# Completing a square for each off-diagonal term: 6 electrons in 4 orbitals of GaO⁻ at 1.65 Å

GaO⁻, with its nuclei 1.65 Å apart along z. We keep 6 electrons in 4 localized RHF/def2-TZVP orbitals, and freeze the other 34. Filled in the mean field: 1 = πx(Ga–O), 2 = πy(Ga–O), 3 = σ(Ga–O). Empty: 4 = σ*(Ga–O). Only the repulsion integrals that round to at least 30 millihartree in size are kept, and the mean field of the others is included in h.

H = Σ h_pq E_pq + ½ Σ (pq|rs) (E_pq E_rs − δ_qr E_ps), where E_pq = a†_p↑ a_q↑ + a†_p↓ a_q↓. It is defined by these rounded integrals, in units of 10 millihartree, with h_pq = h_qp and (pq|rs) = (qp|rs) = (rs|pq). Any others are zero.
h11 = −301, h22 = −301, h33 = −389, h44 = −182, h34 = 68
(11|11) = 61, (11|22) = 55, (11|33) = 63, (11|44) = 39, (22|22) = 61, (22|33) = 63, (22|44) = 39, (33|33) = 84, (33|44) = 47, (44|44) = 35
(12|12) = 3, (13|13) = 9, (23|23) = 9, (34|34) = 10
(11|34) = −12, (22|34) = −12, (33|34) = −18, (44|34) = −5

Proved bounds are rounded outwards, the gaps between them come from the printed numbers, and a number after “at most” is rounded up. Means, estimates and other approximate numbers below are rounded one at a time, so a list of them can miss its exact total in the last digit, and one that shows as zero may just be small. The bounds and gains that are used to compare choices come from unrounded coefficients, so a proof with rounded ones can differ from them. Choices that are combined are tuned again together, so their gains do not simply add.

The aim is to bound the lowest energy E with three up and three down electrons from below, by using the Cauchy–Schwarz inequality to trade every term that moves electrons for terms that only count them.

## A trial state

H is small enough to diagonalize numerically, so we use the ground state and its energy to choose a short trial state, allowing up to nine configurations and 30 determinants in all. For an upper bound, mix these configurations, where |2220⟩ means a†_1↑ a†_1↓ a†_2↑ a†_2↓ a†_3↑ a†_3↓ acting on the vacuum, and so on:
φ1 = |2220⟩
φ2 = |2202⟩
The determinant |2220⟩ has the energy −2·301 − 2·301 − 2·389 + 61 + 61 + 84 + 4·55 + 4·63 + 4·63 − 2·3 − 2·9 − 2·9 = −1094. By the Slater–Condon rules, the lower triangle of ⟨φi|H + 1094|φj⟩ is
φ1: 0
φ2: 10, 209
Take ψ = 20 φ1 − φ2. Then ⟨ψ|H + 1094|ψ⟩ = −191 and ⟨ψ|ψ⟩ = 401, so E ≤ −1094 − 191/401 ≤ −1094.47.

## The terms to pay for

Write a1 = a_1↑ and b1 = a_1↓, x1 = a1†a1 and y1 = b1†b1 for their occupations, x1′ = 1 − x1, and so on. Let D be the part of H that is diagonal in these occupations. The ground state can be taken even or odd under reversing all spins. Then a term and its mirror image have the same mean, so we add their coefficients, and we average over each determinant and its mirror image. Measured from −1094, D has the values
|2220⟩ 0, |2↑2↓⟩ 35, |↑22↓⟩ 35, |↑↓22⟩ 82, |2022⟩ 88, |0222⟩ 88, |22↑↓⟩ 92, |2↑↓2⟩ 139, |↑2↓2⟩ 139, |2202⟩ 209

The amplitude of a single hop can depend on the other occupations. Wherever the hop can act, we can rewrite it by using x + x′ = 1 and the fixed numbers of electrons: the x′ add up to 1 and the y′ add up to 1. We choose the form whose pieces will be cheapest, which usually means factors that are rarely 1 in ψ:
a4†a3: 136 − 24 x1 − 24 y1 − 24 x2 − 24 y2 − 36 y3 − 10 y4 becomes 18 y1′ + 18 y2′ + 30 y3′ + 4 y4′

The rest of H is then Σ t (X + X†), with these terms.

| term | X | t | 2t ⟨X⟩ in ψ |
| --- | --- | --- | --- |
| 1 | a1†b2†b1a2 | 3 | 0.00 |
| 2 | a1†b3†b1a3 | 9 | 0.00 |
| 3 | a2†b2†b1a1 | 3 | 0.00 |
| 4 | a2†b3†b2a3 | 9 | 0.00 |
| 5 | a3†b3†b1a1 | 9 | 0.00 |
| 6 | a3†b3†b2a2 | 9 | 0.00 |
| 7 | a3†b4†b3a4 | 10 | 0.00 |
| 8 | a4†b4†b3a3 | 10 | −1.00 |
| 9 | y1′a4†a3 | 18 | 0.00 |
| 10 | y2′a4†a3 | 18 | 0.00 |
| 11 | y3′a4†a3 | 30 | 0.00 |
| 12 | y4′a4†a3 | 4 | 0.00 |

## Choosing how to factor each term

If X = ±A†B, and α and β are positive with αβ ≥ t², then
α A†A + β B†B + t (X + X†) = (αA ± tB)†(αA ± tB)/α + (β − t²/α) B†B ≥ 0.
So the term can be traded for −α A†A − β B†B, which is diagonal. In a state where these two have the means p and q, the best ratio is α/β = q/p, and the trade costs 2|t| √(pq). We want the factoring with the smallest pq, among those with at most two fermion operators in each factor. To estimate p and q, use ψ, adding 0.001 to the probability of every determinant, without normalizing again, so that none is free.

Term 5, a3†b3†b1a1:
(b3a3)†(b1a1): ⟨x3y3⟩ ≈ 1.007 and ⟨x1y1⟩ ≈ 1.009, which costs about 18.14
−(b1†a3)†(b3†a1): ⟨x3y1′⟩ ≈ 0.003 and ⟨x1y3′⟩ ≈ 0.005, which costs about 0.07
(a1†a3)†(b3†b1): ⟨x1′x3⟩ ≈ 0.004 and ⟨y1y3′⟩ ≈ 0.006, which costs about 0.09
(b1†b3)†(a3†a1): ⟨y1′y3⟩ ≈ 0.004 and ⟨x1x3′⟩ ≈ 0.006, which costs about 0.09
−(a1†b3)†(a3†b1): ⟨x1′y3⟩ ≈ 0.003 and ⟨x3′y1⟩ ≈ 0.005, which costs about 0.07
(a1†b1†)†(a3†b3†): ⟨x1′y1′⟩ ≈ 0.001 and ⟨x3′y3′⟩ ≈ 0.003, which costs about 0.03
Take (a1†b1†)†(a3†b3†).

Term 8, a4†b4†b3a3:
(b4a4)†(b3a3): ⟨x4y4⟩ ≈ 0.0115 and ⟨x3y3⟩ ≈ 1.0065, which costs about 2.15
−(b3†a4)†(b4†a3): ⟨x4y3′⟩ ≈ 0.0055 and ⟨x3y4′⟩ ≈ 1.0005, which costs about 1.48
(a3†a4)†(b4†b3): ⟨x3′x4⟩ ≈ 0.0065 and ⟨y3y4′⟩ ≈ 1.0015, which costs about 1.61
(b3†b4)†(a4†a3): ⟨y3′y4⟩ ≈ 0.0065 and ⟨x3x4′⟩ ≈ 1.0015, which costs about 1.61
−(a3†b4)†(a4†b3): ⟨x3′y4⟩ ≈ 0.0055 and ⟨x4′y3⟩ ≈ 1.0005, which costs about 1.48
(a3†b3†)†(a4†b4†): ⟨x3′y3′⟩ ≈ 0.0035 and ⟨x4′y4′⟩ ≈ 0.9985, which costs about 1.18
Take (a3†b3†)†(a4†b4†).

Term 9, y1′a4†a3:
(b1†a4)†(b1†a3): ⟨x4y1′⟩ ≈ 0.003 and ⟨x3y1′⟩ ≈ 0.003, which costs about 0.11
−(a3†b1†)†(a4†b1†): ⟨x3′y1′⟩ ≈ 0.001 and ⟨x4′y1′⟩ ≈ 0.001, which costs about 0.04
(y1′)†(a4†a3): ⟨y1′⟩ ≈ 0.004 and ⟨x3x4′⟩ ≈ 1.002, which costs about 2.28
(a3†a4)†(y1′): ⟨x3′x4⟩ ≈ 0.006 and ⟨y1′⟩ ≈ 0.004, which costs about 0.18
Take −(a3†b1†)†(a4†b1†).

Term 11, y3′a4†a3:
(b3†a4)†(b3†a3): ⟨x4y3′⟩ ≈ 0.0055 and ⟨x3y3′⟩ ≈ 0.0030, which costs about 0.24
−(a3†b3†)†(a4†b3†): ⟨x3′y3′⟩ ≈ 0.0035 and ⟨x4′y3′⟩ ≈ 0.0010, which costs about 0.11
(y3′)†(a4†a3): ⟨y3′⟩ ≈ 0.0065 and ⟨x3x4′⟩ ≈ 1.0015, which costs about 4.84
(a3†a4)†(y3′): ⟨x3′x4⟩ ≈ 0.0065 and ⟨y3′⟩ ≈ 0.0065, which costs about 0.39
Take −(a3†b3†)†(a4†b3†).

## Balancing the squares

Factor the other terms by the same rule. The bound will be the lowest value of what is left of D, so no determinant may be lowered too far. Each proof is tuned with a small margin for rounding and a slight preference for small α and β, which can lower its bound a little. With the ratios that suit ψ, |22↑↓⟩ would be left at about −9.2. Shifting the ratios numerically, to make the lowest value as high as possible, gives these.

| term | t | X | α A†A | β B†B | slack in ψ |
| --- | --- | --- | --- | --- | --- |
| 1 | 3 | (a2†b1†)†(a1†b2†) | 3 x2′y1′ | 3 x1′y2′ | 0.00 |
| 2 | 9 | (a3†b1†)†(a1†b3†) | 9 x3′y1′ | 9 x1′y3′ | 0.00 |
| 3 | 3 | (a1†b1†)†(a2†b2†) | 3 x1′y1′ | 3 x2′y2′ | 0.00 |
| 4 | 9 | (a3†b2†)†(a2†b3†) | 9 x3′y2′ | 9 x2′y3′ | 0.00 |
| 5 | 9 | (a1†b1†)†(a3†b3†) | 48.1 x1′y1′ | 1.69 x3′y3′ | 0.00 |
| 6 | 9 | (a2†b2†)†(a3†b3†) | 48.1 x2′y2′ | 1.69 x3′y3′ | 0.00 |
| 7 | 10 | (a4†b3†)†(a3†b4†) | 10 x4′y3′ | 10 x3′y4′ | 0.00 |
| 8 | 10 | (a3†b3†)†(a4†b4†) | 186 x3′y3′ | 0.54 x4′y4′ | 0.00 |
| 9 | 18 | −(a3†b1†)†(a4†b1†) | 18 x3′y1′ | 18 x4′y1′ | 0.00 |
| 10 | 18 | −(a3†b2†)†(a4†b2†) | 18 x3′y2′ | 18 x4′y2′ | 0.00 |
| 11 | 30 | −(a3†b3†)†(a4†b3†) | 19.07 x3′y3′ | 47.2 x4′y3′ | 0.05 |
| 12 | 4 | −(a3†b4†)†(a4†b4†) | 117 x3′y4′ | 0.14 x4′y4′ | 0.14 |

What is left of D is
|2220⟩ −0.68, |2↑2↓⟩ 26, |↑22↓⟩ 26, |↑↓22⟩ 79, |2022⟩ 36.9, |0222⟩ 36.9, |22↑↓⟩ −0.1, |2↑↓2⟩ 121, |↑2↓2⟩ 121, |2202⟩ 0.55
Its lowest value gives E ≥ −1094 − 0.68 = −1094.68. That is at most 0.21 below the upper bound. The slacks in the table account for 0.19, and determinants that are left above the lowest for 0.00. Rounding accounts for the remaining 0.02.

## Looking for better squares

No ratios can do much better with these squares, because they can't rule out a mixture of determinants with about these probabilities, each including its mirror image, in which the terms lower the energy by as much as the squares allow:
|2220⟩ 0.995, |2022⟩ 0.000031, |0222⟩ 0.000031, |22↑↓⟩ 0.0023, |2202⟩ 0.0028
These are rounded, and any under 0.000001 are left out, so they may not add up to exactly 1.

A new square can help only if it rules that mixture out.
- Another factoring can help only if its pq is smaller for the mixture.
- Putting 1 = a†a + aa† between A† and B, for any spin orbital, gives factors with one more fermion operator, which lower fewer determinants.
- A square of two products lets its term lower the energy, whatever its sign in ψ. If the term doesn't really lower the energy, add a third product that cancels the other two on ψ. Its cross terms change other terms' coefficients.

For each term, we scan all the other factorings, and all the ways to insert 1 just once in its present factoring, to find which cost least for the mixture. We also scan the terms' factors for a third product that cancels well. The candidates are the most promising few of each kind, judged by their costs and by the terms' signs in ψ.

With the best unrounded ratios, the squares so far give about −1094.67. Here are the candidates that the scan picks, with costs from the unrounded probabilities, and each with the rise from that when all the ratios are balanced again (computed, not proved).
1. Factor some of term 1 as −(b1†a1)†(b2†a2). Its cost for the mixture goes from 0.00 to 0.00. Rise: 0.00.
2. Factor some of term 2 as −(b1†a1)†(b3†a3). Its cost for the mixture goes from 0.00 to 0.00. Rise: 0.00.
3. Square a3†b3† − a4†b3† + 0.05 a4†b4† for term 11. That term's full cost for the mixture is 0.11, and it contributes 0.00 in ψ. Rise: 0.14.
We add them in turn, largest rise first, and keep up to four that each gain more than 0.03 plus 6% of the gap to the upper bound, both alone and on top of those already kept. If together they close less than 15% of that gap, we keep none.
Take candidate 3, for a bound of about −1094.53.

We scan again, and try two candidates, but none raises the bound by as much as 0.01 (computed, not proved).

## The improved proof

With |A|² = A†A, subtract
30|a3†b3† − a4†b3† + 0.05 a4†b4†|², which takes 30 x3′y3′ + 30 x4′y3′ + 0.075 x4′y4′ from D
That leaves t = 8.5 for term 8, t = 0 for term 11 and t = 2.5 for term 12.

| term | t | X | α A†A | β B†B | slack in ψ |
| --- | --- | --- | --- | --- | --- |
| 1 | 3 | (a2†b1†)†(a1†b2†) | 3 x2′y1′ | 3 x1′y2′ | 0.00 |
| 2 | 9 | (a3†b1†)†(a1†b3†) | 9 x3′y1′ | 9 x1′y3′ | 0.00 |
| 3 | 3 | (a1†b1†)†(a2†b2†) | 3 x1′y1′ | 3 x2′y2′ | 0.00 |
| 4 | 9 | (a3†b2†)†(a2†b3†) | 9 x3′y2′ | 9 x2′y3′ | 0.00 |
| 5 | 9 | (a1†b1†)†(a3†b3†) | 43.6 x1′y1′ | 1.86 x3′y3′ | 0.00 |
| 6 | 9 | (a2†b2†)†(a3†b3†) | 43.6 x2′y2′ | 1.86 x3′y3′ | 0.00 |
| 7 | 10 | (a4†b3†)†(a3†b4†) | 10 x4′y3′ | 10 x3′y4′ | 0.00 |
| 8 | 8.5 | (a3†b3†)†(a4†b4†) | 175 x3′y3′ | 0.42 x4′y4′ | 0.01 |
| 9 | 18 | −(a3†b1†)†(a4†b1†) | 18 x3′y1′ | 18 x4′y1′ | 0.00 |
| 10 | 18 | −(a3†b2†)†(a4†b2†) | 18 x3′y2′ | 18 x4′y2′ | 0.00 |
| 12 | 2.5 | −(a3†b4†)†(a4†b4†) | 134 x3′y4′ | 0.05 x4′y4′ | 0.05 |

What is left of D is
|2220⟩ −0.545, |2↑2↓⟩ 26, |↑22↓⟩ 26, |↑↓22⟩ 79, |2022⟩ 41.4, |0222⟩ 41.4, |22↑↓⟩ 0, |2↑↓2⟩ 121, |↑2↓2⟩ 121, |2202⟩ 0.28
Its lowest value gives E ≥ −1094 − 0.545 = −1094.545. That is at most 0.08 below the upper bound. The slacks in the table account for 0.06, the squares of three products for 0.00, and determinants that are left above the lowest for 0.00. Rounding accounts for the remaining 0.02.

## Result

So, rounding outwards, −1094.55 ≤ E ≤ −1094.47 is proved for this Hamiltonian. The window is 0.08 wide (about 0.80 millihartree), against the 0.47 by which the upper bound lies below the lowest determinant. Diagonalizing in floating point gives E ≈ −1094.51, which isn't part of the proof.

# The same method for one Ga–O σ bond and two lone pairs of GaO⁻ at 2.15 Å

GaO⁻, with its nuclei 2.15 Å apart along z. We keep 6 electrons in 4 localized RHF/def2-TZVP orbitals, and freeze the other 34. Filled in the mean field: 1 = px(O), 2 = py(O), 3 = σ(Ga–O). Empty: 4 = σ*(Ga–O). Only the repulsion integrals that round to at least 30 millihartree in size are kept, and the mean field of the others is included in h.

H = Σ h_pq E_pq + ½ Σ (pq|rs) (E_pq E_rs − δ_qr E_ps), where E_pq = a†_p↑ a_q↑ + a†_p↓ a_q↓. It is defined by these rounded integrals, in units of 10 millihartree, with h_pq = h_qp and (pq|rs) = (qp|rs) = (rs|pq). Any others are zero.
h11 = −284, h22 = −284, h33 = −310, h44 = −185, h34 = 79
(11|11) = 61, (11|22) = 55, (11|33) = 55, (11|44) = 38, (22|22) = 61, (22|33) = 55, (22|44) = 38, (33|33) = 67, (33|44) = 45, (44|44) = 36
(12|12) = 3, (13|13) = 5, (23|23) = 5, (34|34) = 12
(11|34) = −16, (22|34) = −16, (33|34) = −17, (44|34) = −6

The aim is to bound the lowest energy E with three up and three down electrons from below, by using the Cauchy–Schwarz inequality to trade every term that moves electrons for terms that only count them.

## A trial state

H is small enough to diagonalize numerically, so we use the ground state and its energy to choose a short trial state, allowing up to nine configurations and 30 determinants in all. For an upper bound, mix these configurations, where |22↑↓⟩ means a†_1↑ a†_1↓ a†_2↑ a†_2↓ a†_3↑ a†_4↓ acting on the vacuum, and so on:
φ1 = |2220⟩
φ2 = |2202⟩
φ3 = |22↑↓⟩ − |22↓↑⟩
The determinant |2220⟩ has the energy −2·284 − 2·284 − 2·310 + 61 + 61 + 67 + 4·55 + 4·55 + 4·55 − 2·3 − 2·5 − 2·5 = −933. By the Slater–Condon rules, the lower triangle of ⟨φi|H + 933|φj⟩ is
φ1: 0
φ2: 12, 103
φ3: −4, 18, 114
Take ψ = 50 φ1 − 6 φ2 + 3 φ3. Then ⟨ψ|H + 933|ψ⟩ = −4314 and ⟨ψ|ψ⟩ = 2554, so E ≤ −933 − 4314/2554 ≤ −934.68.

## The terms to pay for

The ground state can be taken even or odd under reversing all spins. Then a term and its mirror image have the same mean, so we add their coefficients, and we average over each determinant and its mirror image. Measured from −933, D has the values
|2220⟩ 0, |2↑2↓⟩ 18, |↑22↓⟩ 18, |22↑↓⟩ 45, |↑↓22⟩ 51, |2022⟩ 57, |0222⟩ 57, |2↑↓2⟩ 71, |↑2↓2⟩ 71, |2202⟩ 103

The amplitude of a single hop can depend on the other occupations. Wherever the hop can act, we can rewrite it by using x + x′ = 1 and the fixed numbers of electrons: the x′ add up to 1 and the y′ add up to 1. We choose the form whose pieces will be cheapest, which usually means factors that are rarely 1 in ψ:
a4†a3: 158 − 32 x1 − 32 y1 − 32 x2 − 32 y2 − 34 y3 − 12 y4 becomes 16 y1′ + 16 y2′ + 18 y3′ − 4 y4′

The rest of H is then Σ t (X + X†), with these terms.

| term | X | t | 2t ⟨X⟩ in ψ |
| --- | --- | --- | --- |
| 1 | a1†b2†b1a2 | 3 | 0.00 |
| 2 | a1†b3†b1a3 | 5 | 0.00 |
| 3 | a2†b2†b1a1 | 3 | 0.00 |
| 4 | a2†b3†b2a3 | 5 | 0.00 |
| 5 | a3†b3†b1a1 | 5 | 0.00 |
| 6 | a3†b3†b2a2 | 5 | 0.00 |
| 7 | a3†b4†b3a4 | 12 | 0.08 |
| 8 | a4†b4†b3a3 | 12 | −2.82 |
| 9 | y1′a4†a3 | 16 | 0.00 |
| 10 | y2′a4†a3 | 16 | 0.00 |
| 11 | y3′a4†a3 | 18 | −0.25 |
| 12 | y4′a4†a3 | −4 | −0.47 |

## Choosing how to factor each term

Term 8, a4†b4†b3a3:
(b4a4)†(b3a3): ⟨x4y4⟩ ≈ 0.0231 and ⟨x3y3⟩ ≈ 0.9879, which costs about 3.63
−(b3†a4)†(b4†a3): ⟨x4y3′⟩ ≈ 0.0171 and ⟨x3y4′⟩ ≈ 0.9819, which costs about 3.11
(a3†a4)†(b4†b3): ⟨x3′x4⟩ ≈ 0.0216 and ⟨y3y4′⟩ ≈ 0.9864, which costs about 3.50
(b3†b4)†(a4†a3): ⟨y3′y4⟩ ≈ 0.0216 and ⟨x3x4′⟩ ≈ 0.9864, which costs about 3.50
−(a3†b4)†(a4†b3): ⟨x3′y4⟩ ≈ 0.0171 and ⟨x4′y3⟩ ≈ 0.9819, which costs about 3.11
(a3†b3†)†(a4†b4†): ⟨x3′y3′⟩ ≈ 0.0151 and ⟨x4′y4′⟩ ≈ 0.9799, which costs about 2.92
Take (a3†b3†)†(a4†b4†).

Term 9, y1′a4†a3:
(b1†a4)†(b1†a3): ⟨x4y1′⟩ ≈ 0.003 and ⟨x3y1′⟩ ≈ 0.003, which costs about 0.10
−(a3†b1†)†(a4†b1†): ⟨x3′y1′⟩ ≈ 0.001 and ⟨x4′y1′⟩ ≈ 0.001, which costs about 0.03
(y1′)†(a4†a3): ⟨y1′⟩ ≈ 0.004 and ⟨x3x4′⟩ ≈ 0.986, which costs about 2.01
(a3†a4)†(y1′): ⟨x3′x4⟩ ≈ 0.022 and ⟨y1′⟩ ≈ 0.004, which costs about 0.30
Take −(a3†b1†)†(a4†b1†).

Term 11, y3′a4†a3:
(b3†a4)†(b3†a3): ⟨x4y3′⟩ ≈ 0.0171 and ⟨x3y3′⟩ ≈ 0.0065, which costs about 0.38
−(a3†b3†)†(a4†b3†): ⟨x3′y3′⟩ ≈ 0.0151 and ⟨x4′y3′⟩ ≈ 0.0045, which costs about 0.30
(y3′)†(a4†a3): ⟨y3′⟩ ≈ 0.02162 and ⟨x3x4′⟩ ≈ 0.98638, which costs about 5.26
(a3†a4)†(y3′): ⟨x3′x4⟩ ≈ 0.0216 and ⟨y3′⟩ ≈ 0.0216, which costs about 0.78
Take −(a3†b3†)†(a4†b3†).

Term 12, y4′a4†a3:
(b4†a4)†(b4†a3): ⟨x4y4′⟩ ≈ 0.0065 and ⟨x3y4′⟩ ≈ 0.9819, which costs about 0.64
−(a3†b4†)†(a4†b4†): ⟨x3′y4′⟩ ≈ 0.0045 and ⟨x4′y4′⟩ ≈ 0.9799, which costs about 0.53
(y4′)†(a4†a3): ⟨y4′⟩ ≈ 0.986 and ⟨x3x4′⟩ ≈ 0.986, which costs about 7.89
(a3†a4)†(y4′): ⟨x3′x4⟩ ≈ 0.0216 and ⟨y4′⟩ ≈ 0.9864, which costs about 1.17
Take −(a3†b4†)†(a4†b4†).

## Balancing the squares

Factor the other terms by the same rule. With the ratios that suit ψ, |22↑↓⟩ would be left at about −12.9. Shifting the ratios numerically, to make the lowest value as high as possible, gives these.

| term | t | X | α A†A | β B†B | slack in ψ |
| --- | --- | --- | --- | --- | --- |
| 1 | 3 | (a2†b1†)†(a1†b2†) | 3 x2′y1′ | 3 x1′y2′ | 0.00 |
| 2 | 5 | (a3†b1†)†(a1†b3†) | 5 x3′y1′ | 5 x1′y3′ | 0.00 |
| 3 | 3 | (a1†b1†)†(a2†b2†) | 3 x1′y1′ | 3 x2′y2′ | 0.00 |
| 4 | 5 | (a3†b2†)†(a2†b3†) | 5 x3′y2′ | 5 x2′y3′ | 0.00 |
| 5 | 5 | (a1†b1†)†(a3†b3†) | 55 x1′y1′ | 0.46 x3′y3′ | 0.01 |
| 6 | 5 | (a2†b2†)†(a3†b3†) | 55 x2′y2′ | 0.46 x3′y3′ | 0.01 |
| 7 | 12 | (a4†b3†)†(a3†b4†) | 12 x4′y3′ | 12 x3′y4′ | 0.17 |
| 8 | 12 | (a3†b3†)†(a4†b4†) | 91.2 x3′y3′ | 1.58 x4′y4′ | 0.01 |
| 9 | 16 | −(a3†b1†)†(a4†b1†) | 16 x3′y1′ | 16 x4′y1′ | 0.00 |
| 10 | 16 | −(a3†b2†)†(a4†b2†) | 16 x3′y2′ | 16 x4′y2′ | 0.00 |
| 11 | 18 | −(a3†b3†)†(a4†b3†) | 12.56 x3′y3′ | 25.8 x4′y3′ | 0.01 |
| 12 | −4 | −(a3†b4†)†(a4†b4†) | 43 x3′y4′ | 0.38 x4′y4′ | 0.05 |

What is left of D is
|2220⟩ −1.96, |2↑2↓⟩ 10, |↑22↓⟩ 10, |22↑↓⟩ −1.4, |↑↓22⟩ 48, |2022⟩ −1, |0222⟩ −1, |2↑↓2⟩ 58, |↑2↓2⟩ 58, |2202⟩ −1.68
Its lowest value gives E ≥ −933 − 1.96 = −934.96. That is at most 0.28 below the upper bound. The slacks in the table account for 0.26, and determinants that are left above the lowest for 0.01. Rounding accounts for the remaining 0.01.

## Looking for better squares

No ratios can do much better with these squares, because they can't rule out a mixture of determinants with about these probabilities, each including its mirror image, in which the terms lower the energy by as much as the squares allow:
|2220⟩ 0.967, |22↑↓⟩ 0.016, |2022⟩ 0.00013, |0222⟩ 0.00013, |2202⟩ 0.017
These are rounded, and any under 0.000001 are left out, so they may not add up to exactly 1.

With the best unrounded ratios, the squares so far give about −934.94. Here are the candidates that the scan picks, with costs from the unrounded probabilities, and each with the rise from that when all the ratios are balanced again (computed, not proved).
1. Factor some of term 1 as −(b1†a1)†(b2†a2). Its cost for the mixture goes from 0.00 to 0.00. Rise: 0.00.
2. Factor some of term 2 as −(b1†a1)†(b3†a3). Its cost for the mixture goes from 0.00 to 0.00. Rise: 0.00.
3. Square a4†b3† + a3†b4† − a3†b3† for term 7. That term's full cost for the mixture is 0.19, and it contributes 0.08 in ψ. Rise: 0.19.
4. Square a3†b3† − a4†b3† − a3†b4† for term 11. That term's full cost for the mixture is 0.42, and it contributes −0.25 in ψ. Rise: 0.19.
Take candidate 3, for a bound of about −934.75.

We scan again, and try three candidates, but none raises the bound by as much as 0.01 (computed, not proved).

## The improved proof

With |A|² = A†A, subtract
9|a4†b3† + a3†b4† − a3†b3†|², which takes 9 x4′y3′ + 9 x3′y4′ + 9 x3′y3′ from D
That leaves t = 3 for term 7 and t = 0 for term 11.

| term | t | X | α A†A | β B†B | slack in ψ |
| --- | --- | --- | --- | --- | --- |
| 1 | 3 | (a2†b1†)†(a1†b2†) | 3 x2′y1′ | 3 x1′y2′ | 0.00 |
| 2 | 5 | (a3†b1†)†(a1†b3†) | 5 x3′y1′ | 5 x1′y3′ | 0.00 |
| 3 | 3 | (a1†b1†)†(a2†b2†) | 3 x1′y1′ | 3 x2′y2′ | 0.00 |
| 4 | 5 | (a3†b2†)†(a2†b3†) | 5 x3′y2′ | 5 x2′y3′ | 0.00 |
| 5 | 5 | (a1†b1†)†(a3†b3†) | 55 x1′y1′ | 0.46 x3′y3′ | 0.01 |
| 6 | 5 | (a2†b2†)†(a3†b3†) | 55 x2′y2′ | 0.46 x3′y3′ | 0.01 |
| 7 | 3 | (a4†b3†)†(a3†b4†) | 3 x4′y3′ | 3 x3′y4′ | 0.04 |
| 8 | 12 | (a3†b3†)†(a4†b4†) | 94.5 x3′y3′ | 1.53 x4′y4′ | 0.01 |
| 9 | 16 | −(a3†b1†)†(a4†b1†) | 16 x3′y1′ | 16 x4′y1′ | 0.00 |
| 10 | 16 | −(a3†b2†)†(a4†b2†) | 16 x3′y2′ | 16 x4′y2′ | 0.00 |
| 12 | −4 | −(a3†b4†)†(a4†b4†) | 69 x3′y4′ | 0.24 x4′y4′ | 0.01 |

What is left of D is
|2220⟩ −1.77, |2↑2↓⟩ 10, |↑22↓⟩ 10, |22↑↓⟩ −1.5, |↑↓22⟩ 48, |2022⟩ −1, |0222⟩ −1, |2↑↓2⟩ 58, |↑2↓2⟩ 58, |2202⟩ −1.42
Its lowest value gives E ≥ −933 − 1.77 = −934.77. That is at most 0.09 below the upper bound. The slacks in the table account for 0.08, the squares of three products for 0.00, and determinants that are left above the lowest for 0.01.

## Result

So −934.77 ≤ E ≤ −934.68 is proved for this Hamiltonian. The window is 0.09 wide (about 0.90 millihartree), against the 1.68 by which the upper bound lies below the lowest determinant. Diagonalizing in floating point gives E ≈ −934.71, which isn't part of the proof.

# The same method for one Ga–O σ bond and two lone pairs of GaO⁻ at 2.95 Å

GaO⁻, with its nuclei 2.95 Å apart along z. We keep 6 electrons in 4 localized RHF/def2-TZVP orbitals, and freeze the other 34. Filled in the mean field: 1 = px(O), 2 = py(O), 3 = σ(Ga–O). Empty: 4 = σ*(Ga–O). Only the repulsion integrals that round to at least 30 millihartree in size are kept, and the mean field of the others is included in h.

H = Σ h_pq E_pq + ½ Σ (pq|rs) (E_pq E_rs − δ_qr E_ps), where E_pq = a†_p↑ a_q↑ + a†_p↓ a_q↓. It is defined by these rounded integrals, in units of 10 millihartree, with h_pq = h_qp and (pq|rs) = (qp|rs) = (rs|pq). Any others are zero.
h11 = −293, h22 = −293, h33 = −190, h44 = −230, h34 = 95
(11|11) = 72, (11|22) = 65, (11|33) = 38, (11|44) = 51, (22|22) = 72, (22|33) = 38, (22|44) = 51, (33|33) = 34, (33|44) = 37, (44|44) = 47
(12|12) = 4, (34|34) = 15
(11|34) = −22, (22|34) = −22, (33|34) = −7, (44|34) = −15

The aim is to bound the lowest energy E with three up and three down electrons from below, by using the Cauchy–Schwarz inequality to trade every term that moves electrons for terms that only count them.

## A trial state

H is small enough to diagonalize numerically, so we use the ground state and its energy to choose a short trial state, allowing up to nine configurations and 30 determinants in all. For an upper bound, mix these configurations, where |22↑↓⟩ means a†_1↑ a†_1↓ a†_2↑ a†_2↓ a†_3↑ a†_4↓ acting on the vacuum, and so on:
φ1 = |2220⟩
φ2 = |2202⟩
φ3 = |22↑↓⟩ − |22↓↑⟩
The determinant |2220⟩ has the energy −2·293 − 2·293 − 2·190 + 72 + 72 + 34 + 4·65 + 4·38 + 4·38 − 2·4 = −818. By the Slater–Condon rules, the lower triangle of ⟨φi|H + 818|φj⟩ is
φ1: 0
φ2: 15, 37
φ3: 0, −16, 60
Take ψ = 50 φ1 − 19 φ2 − 4 φ3. Then ⟨ψ|H + 818|ψ⟩ = −16615 and ⟨ψ|ψ⟩ = 2893, so E ≤ −818 − 16615/2893 ≤ −823.74.

## The terms to pay for

The ground state can be taken even or odd under reversing all spins. Then a term and its mirror image have the same mean, so we add their coefficients, and we average over each determinant and its mirror image. Measured from −818, D has the values
|2220⟩ 0, |2↑2↓⟩ 1, |↑22↓⟩ 1, |↑↓22⟩ 12, |2↑↓2⟩ 13, |↑2↓2⟩ 13, |22↑↓⟩ 15, |2022⟩ 19, |0222⟩ 19, |2202⟩ 37

The amplitude of a single hop can depend on the other occupations. Wherever the hop can act, we can rewrite it by using x + x′ = 1 and the fixed numbers of electrons: the x′ add up to 1 and the y′ add up to 1. We choose the form whose pieces will be cheapest, which usually means factors that are rarely 1 in ψ:
a4†a3: 190 − 44 x1 − 44 y1 − 44 x2 − 44 y2 − 14 y3 − 30 y4 becomes 14 y1′ + 14 y2′ − 16 y3′

The rest of H is then Σ t (X + X†), with these terms.

| term | X | t | 2t ⟨X⟩ in ψ |
| --- | --- | --- | --- |
| 1 | a1†b2†b1a2 | 4 | 0.00 |
| 2 | a2†b2†b1a1 | 4 | 0.00 |
| 3 | a3†b4†b3a4 | 15 | 0.17 |
| 4 | a4†b4†b3a3 | 15 | −9.85 |
| 5 | y1′a4†a3 | 14 | 0.00 |
| 6 | y2′a4†a3 | 14 | 0.00 |
| 7 | y3′a4†a3 | −16 | −0.84 |

## Choosing how to factor each term

Term 3, a3†b4†b3a4:
(b4a3)†(b3a4): ⟨x3y4⟩ ≈ 0.0145 and ⟨x4y3⟩ ≈ 0.0145, which costs about 0.44
−(b3†a3)†(b4†a4): ⟨x3y3′⟩ ≈ 0.0085 and ⟨x4y4′⟩ ≈ 0.0085, which costs about 0.26
(a4†a3)†(b4†b3): ⟨x3x4′⟩ ≈ 0.8737 and ⟨y3y4′⟩ ≈ 0.8737, which costs about 26.21
(b3†b4)†(a3†a4): ⟨y3′y4⟩ ≈ 0.1343 and ⟨x3′x4⟩ ≈ 0.1343, which costs about 4.03
−(a4†b4)†(a3†b3): ⟨x4′y4⟩ ≈ 0.0085 and ⟨x3′y3⟩ ≈ 0.0085, which costs about 0.26
(a4†b3†)†(a3†b4†): ⟨x4′y3′⟩ ≈ 0.0065 and ⟨x3′y4′⟩ ≈ 0.0065, which costs about 0.20
Take (a4†b3†)†(a3†b4†).

Term 4, a4†b4†b3a3:
(b4a4)†(b3a3): ⟨x4y4⟩ ≈ 0.1338 and ⟨x3y3⟩ ≈ 0.8732, which costs about 10.25
−(b3†a4)†(b4†a3): ⟨x4y3′⟩ ≈ 0.128 and ⟨x3y4′⟩ ≈ 0.867, which costs about 9.99
(a3†a4)†(b4†b3): ⟨x3′x4⟩ ≈ 0.1343 and ⟨y3y4′⟩ ≈ 0.8737, which costs about 10.28
(b3†b4)†(a4†a3): ⟨y3′y4⟩ ≈ 0.1343 and ⟨x3x4′⟩ ≈ 0.8737, which costs about 10.28
−(a3†b4)†(a4†b3): ⟨x3′y4⟩ ≈ 0.128 and ⟨x4′y3⟩ ≈ 0.867, which costs about 9.99
(a3†b3†)†(a4†b4†): ⟨x3′y3′⟩ ≈ 0.126 and ⟨x4′y4′⟩ ≈ 0.865, which costs about 9.90
Take (a3†b3†)†(a4†b4†).

Term 5, y1′a4†a3:
(b1†a4)†(b1†a3): ⟨x4y1′⟩ ≈ 0.003 and ⟨x3y1′⟩ ≈ 0.003, which costs about 0.08
−(a3†b1†)†(a4†b1†): ⟨x3′y1′⟩ ≈ 0.001 and ⟨x4′y1′⟩ ≈ 0.001, which costs about 0.03
(y1′)†(a4†a3): ⟨y1′⟩ ≈ 0.004 and ⟨x3x4′⟩ ≈ 0.874, which costs about 1.66
(a3†a4)†(y1′): ⟨x3′x4⟩ ≈ 0.134 and ⟨y1′⟩ ≈ 0.004, which costs about 0.65
Take −(a3†b1†)†(a4†b1†).

Term 7, y3′a4†a3:
(b3†a4)†(b3†a3): ⟨x4y3′⟩ ≈ 0.12778 and ⟨x3y3′⟩ ≈ 0.00853, which costs about 1.06
−(a3†b3†)†(a4†b3†): ⟨x3′y3′⟩ ≈ 0.1258 and ⟨x4′y3′⟩ ≈ 0.0065, which costs about 0.92
(y3′)†(a4†a3): ⟨y3′⟩ ≈ 0.1343 and ⟨x3x4′⟩ ≈ 0.8737, which costs about 10.96
(a3†a4)†(y3′): ⟨x3′x4⟩ ≈ 0.1343 and ⟨y3′⟩ ≈ 0.1343, which costs about 4.30
Take −(a3†b3†)†(a4†b3†).

## Balancing the squares

Factor the other terms by the same rule. With the ratios that suit ψ, |22↑↓⟩ would be left at about −35.1. Shifting the ratios numerically, to make the lowest value as high as possible, gives these.

| term | t | X | α A†A | β B†B | slack in ψ |
| --- | --- | --- | --- | --- | --- |
| 1 | 4 | (a2†b1†)†(a1†b2†) | 4 x2′y1′ | 4 x1′y2′ | 0.00 |
| 2 | 4 | (a1†b1†)†(a2†b2†) | 4 x1′y1′ | 4 x2′y2′ | 0.00 |
| 3 | 15 | (a4†b3†)†(a3†b4†) | 15 x4′y3′ | 15 x3′y4′ | 0.33 |
| 4 | 15 | (a3†b3†)†(a4†b4†) | 28.4 x3′y3′ | 7.93 x4′y4′ | 0.55 |
| 5 | 14 | −(a3†b1†)†(a4†b1†) | 14 x3′y1′ | 14 x4′y1′ | 0.00 |
| 6 | 14 | −(a3†b2†)†(a4†b2†) | 14 x3′y2′ | 14 x4′y2′ | 0.00 |
| 7 | −16 | −(a3†b3†)†(a4†b3†) | 16.2 x3′y3′ | 15.81 x4′y3′ | 1.27 |

What is left of D is
|2220⟩ −7.93, |2↑2↓⟩ −6, |↑22↓⟩ −6, |↑↓22⟩ 8, |2↑↓2⟩ 6, |↑2↓2⟩ 6, |22↑↓⟩ −7.905, |2022⟩ 15, |0222⟩ 15, |2202⟩ −7.6
Its lowest value gives E ≥ −818 − 7.93 = −825.93. That is at most 2.19 below the upper bound. The slacks in the table account for 2.15, and determinants that are left above the lowest for 0.04.

## Looking for better squares

No ratios can do much better with these squares, because they can't rule out a mixture of determinants with about these probabilities, each including its mirror image, in which the terms lower the energy by as much as the squares allow:
|2220⟩ 0.542, |22↑↓⟩ 0.309, |2202⟩ 0.149
These are rounded, and any under 0.000001 are left out, so they may not add up to exactly 1.

With the best unrounded ratios, the squares so far give about −825.87. Here are the candidates that the scan picks, with costs from the unrounded probabilities, and each with the rise from that when all the ratios are balanced again (computed, not proved).
1. Factor some of term 1 as −(b1†a1)†(b2†a2). Its cost for the mixture goes from 0.00 to 0.00. Rise: 0.00.
2. Factor some of term 2 as −(b1†a2)†(b2†a1). Its cost for the mixture goes from 0.00 to 0.00. Rise: 0.00.
3. Square a4†b3† + a3†b4† + 0.42 a3†b3† for term 3. That term's full cost for the mixture is 4.63, and it contributes 0.17 in ψ. Rise: 2.12.
Take candidate 3, for a bound of about −823.75.

We scan again, and try two candidates, but none raises the bound by as much as 0.01 (computed, not proved).

## The improved proof

With |A|² = A†A, subtract
15|a4†b3† + a3†b4† + 0.42 a3†b3†|², which takes 15 x4′y3′ + 15 x3′y4′ + 2.646 x3′y3′ from D
That leaves t = 0 for term 3 and t = −3.4 for term 7.

| term | t | X | α A†A | β B†B | slack in ψ |
| --- | --- | --- | --- | --- | --- |
| 1 | 4 | (a2†b1†)†(a1†b2†) | 4 x2′y1′ | 4 x1′y2′ | 0.00 |
| 2 | 4 | (a1†b1†)†(a2†b2†) | 4 x1′y1′ | 4 x2′y2′ | 0.00 |
| 4 | 15 | (a3†b3†)†(a4†b4†) | 39 x3′y3′ | 5.77 x4′y4′ | 0.00 |
| 5 | 14 | −(a3†b1†)†(a4†b1†) | 14.4 x3′y1′ | 13.62 x4′y1′ | 0.00 |
| 6 | 14 | −(a3†b2†)†(a4†b2†) | 14.4 x3′y2′ | 13.62 x4′y2′ | 0.00 |
| 7 | −3.4 | −(a3†b3†)†(a4†b3†) | 1.02 x3′y3′ | 11.4 x4′y3′ | 0.01 |

What is left of D is
|2220⟩ −5.77, |2↑2↓⟩ −5.81, |↑22↓⟩ −5.81, |↑↓22⟩ 8, |2↑↓2⟩ 5.8, |↑2↓2⟩ 5.8, |22↑↓⟩ −5.7, |2022⟩ 15, |0222⟩ 15, |2202⟩ −5.666
Its lowest value gives E ≥ −818 − 5.81 = −823.81. That is at most 0.07 below the upper bound. The slacks in the table account for 0.01, the squares of three products for 0.00, and determinants that are left above the lowest for 0.05. Rounding accounts for the remaining 0.01.

## Result

So −823.81 ≤ E ≤ −823.74 is proved for this Hamiltonian. The window is 0.07 wide (about 0.70 millihartree), against the 5.74 by which the upper bound lies below the lowest determinant. Diagonalizing in floating point gives E ≈ −823.75, which isn't part of the proof.